Ground-state phase diagram of the hard-core lattice gas on the Cairo pentagonal lattice

The infinite Cairo pentagonal lattice has sites (0,0), (4,4) of type A and (1,−3), (−3,−1), (3,1), (−1,3) of type B, repeated with periods (8,0) and (0,8), with metric R² = x² + y². Each site has an occupation n = 0 or 1, and H = Σ V nᵢnⱼ − Σ μ nᵢ, counting each pair once, with couplings labelled by symmetry class. No two particles may form a pair of class 1 or 2.

class | R² | example | pairs per site
1 | 8 | (5,−1) to (3,1), B–B | 1/3
2 | 10 | (0,0) to (3,1), A–B | 4/3
3 | 20 | (3,1) to (−1,3), B–B | 4/3
5 | 32 | (0,0) to (4,4), A–A | 2/3

Bound the ground-state energy per site, E₀, for all real V₃, V₅, μ_A and μ_B.

With spatial averages θ = ⟨n⟩ and P = ⟨nᵢnⱼ⟩, the energy per site is E = −(1/3)μ_A θ_A − (2/3)μ_B θ_B + (4/3)V₃P₃ + (2/3)V₅P₅. An inequality that holds in every state of a small cluster can be averaged over all the cluster's symmetry images. That makes it a linear constraint on these moments in any configuration, periodic or not. Below, a, b, c, … are the values on a cluster's sites, in order, and brackets give the classes of their pairs.

On the pair a (0,0), b (4,4) [types AA; in class 5], L₁ = ⟨b(1−a)⟩ = θ_A − P₅ ≥ 0.
On the triangle a (3,1), b (−1,3), c (1,5) [types BBB; bc excluded; ab, ac in class 3], the integer N = b+c−a has ⟨N⟩ = θ_B and ⟨N²⟩ = 3θ_B − 4P₃, so N(N−1) ≥ 0 gives L₂ = θ_B − 2P₃ ≥ 0.
On (0,0), (3,1), (4,4) [types ABA; ab, bc excluded; ac in 5], (a+b+c−1)(a+b+c−2) ≥ 0 gives L₃ = 1 − 2θ_A − θ_B + P₅ ≥ 0.
On a (0,0), b (3,1), c (−1,3), d (4,4), e (1,5) [types ABBAB; ab, ac, bd, ce, de excluded; bc, be in 3; ad in 5], L₄ = ⟨(1−b)(1−c)(1−d)(1−e) + d(1−a)(1−c)⟩ = 1 − 3θ_B + 2P₃ − P₅ ≥ 0.
On (5,−1), (0,0), (4,4) [types BAA; ab, ac in a further class 4, with R² = 26; bc in 5], (b+c−a)(b+c−a−1) ≥ 0 gives θ_B + P₅ − 2P₄ ≥ 0. On a (0,0), b (3,1), c (−1,3), d (4,4), e (1,5) [types ABBAB; ab, ac, bd, ce, de excluded; bc, be in 3; ae, cd in 4; ad in 5], N = a+b+c+d+e has ⟨N⟩ = 2θ_A + 3θ_B and ⟨N²⟩ = 2θ_A + 3θ_B + 4P₃ + 2P₅ + 4P₄, so (N−1)(N−2) ≥ 0 gives 1 − 2θ_A − 3θ_B + 2P₃ + P₅ + 2P₄ ≥ 0. Adding these two cancels P₄ and leaves L₅ = 1 − 2θ_A − 2θ_B + 2P₃ + 2P₅ ≥ 0.
On a (−1,−5), b (7,−5), c (4,−4), d (1,−3), e (9,−3), f (5,−1), g (0,0), k (8,0), l (3,1), m (−1,3), o (7,3), p (4,4), r (1,5), s (9,5) [types BBABBBAABBBABB], add these lines, whose means follow the arrows:
  −(c + g + k + p) → −4θ_A
  a + s − (b + e + m + r) − 2(d + o) − 3(f + l) → −12θ_B
  2(bf + df + dl + ef + fo + lm + lo + lr) → 16P₃
  cg + ck + gp + kp → 4P₅
  bk + ce + gr + mp − (ac + ag + ks + ps) → 0, in class 4
  bo + de + dr + mo − (ab + am + es + rs) → 0, in a further class 9, with R² = 64
Over 695 allowed states the least sum is −4, so L₆ = 1 − θ_A − 3θ_B + 4P₃ + P₅ ≥ 0.

These, with the obvious P₃ ≥ 0 and P₅ ≥ 0, enclose a polytope with 9 vertices. As E is linear, its least value at a vertex bounds E₀ from below.

vertex | k with Lₖ = 0 | θ_A | θ_B | P₃ | P₅ | E
I | 1, 2, 3, 4 | 1 | 0 | 0 | 1 | (2V₅ − μ_A)/3
II | 2, 3, 5 | 1/2 | 0 | 0 | 0 | −μ_A/6
III | 1, 2, 4 | 0 | 1/2 | 1/4 | 0 | (V₃ − μ_B)/3
IV | 1, 2 | 0 | 0 | 0 | 0 | 0
V | 3, 4, 5, 6 | 1/2 | 1/4 | 0 | 1/4 | (V₅ − μ_A − μ_B)/6
VI | 2, 3, 4, 5 | 1/4 | 1/2 | 1/4 | 0 | (4V₃ − μ_A − 4μ_B)/12
VII | 5, 6 | 1/4 | 1/4 | 0 | 0 | (−μ_A − 2μ_B)/12
VIII | 1, 4, 6 | 0 | 1/3 | 0 | 0 | −2μ_B/9
IX | 4, 5, 6 | 1/5 | 2/5 | 1/10 | 0 | (2V₃ − μ_A − 4μ_B)/15

Periodic structures realize these:
I: particles on type A and vacancies on type B.
II: particles only where x ≡ 0 mod 8 (6-site cell).
III: particles only where y ≡ 3 mod 4 (6-site cell).
IV: the empty lattice.
V: particles only where x + y ≡ 0, 6, 10 mod 16 (12-site cell).
VI: particles only at (5,−1), (0,0), (−5,1), (7,3), (1,5), with periods (8,8), (8,−8) (12-site cell).
VII: particles only at (5,−1), (0,0), (−5,1), with periods (8,8), (8,−8) (12-site cell).
VIII: particles only where y ≡ 1 mod 6 (18-site cell).
IX: particles only where 4x + 3y ≡ 0, 3, 9, 17, 19, 20, 21, 23, 31, 37 mod 40 (30-site cell).

As all 9 are realized, the bound is always exact. A realized vertex is a ground state wherever no adjacent vertex (in brackets) is lower, for example:
VII: 2μ_B ≥ μ_A (II), 2V₅ ≥ μ_A (V), 3μ_A ≥ 2μ_B (VIII), 8V₃ + μ_A ≥ 6μ_B (IX).
VIII: 6V₅ + 2μ_B ≥ 3μ_A (I), 3V₃ ≥ μ_B (III), μ_B ≥ 0 (IV), 3V₅ + μ_B ≥ 3μ_A (V), 2μ_B ≥ 3μ_A (VII), 6V₃ ≥ 3μ_A + 2μ_B (IX).
IX: 5V₅ + 3μ_B ≥ 4V₃ + 3μ_A (V), 12V₃ ≥ μ_A + 4μ_B (VI), 6μ_B ≥ 8V₃ + μ_A (VII), 3μ_A + 2μ_B ≥ 6V₃ (VIII).

The last table starts from the box in which each moment has its own range, and admits the Lₖ by cluster size. It counts the region's vertices and those that a structure realizes. The searches whose results were kept took 0.3 s, with candidate clusters and inequalities already listed.

inequalities | vertices | realized | relative volume
none | 16 | 2 | 278
up to 2 sites | 12 | 2 | 139
up to 3 sites | 5 | 3 | 2.89
up to 5 sites | 8 | 7 | 1.004
up to 14 sites | 9 | 9 | 1.000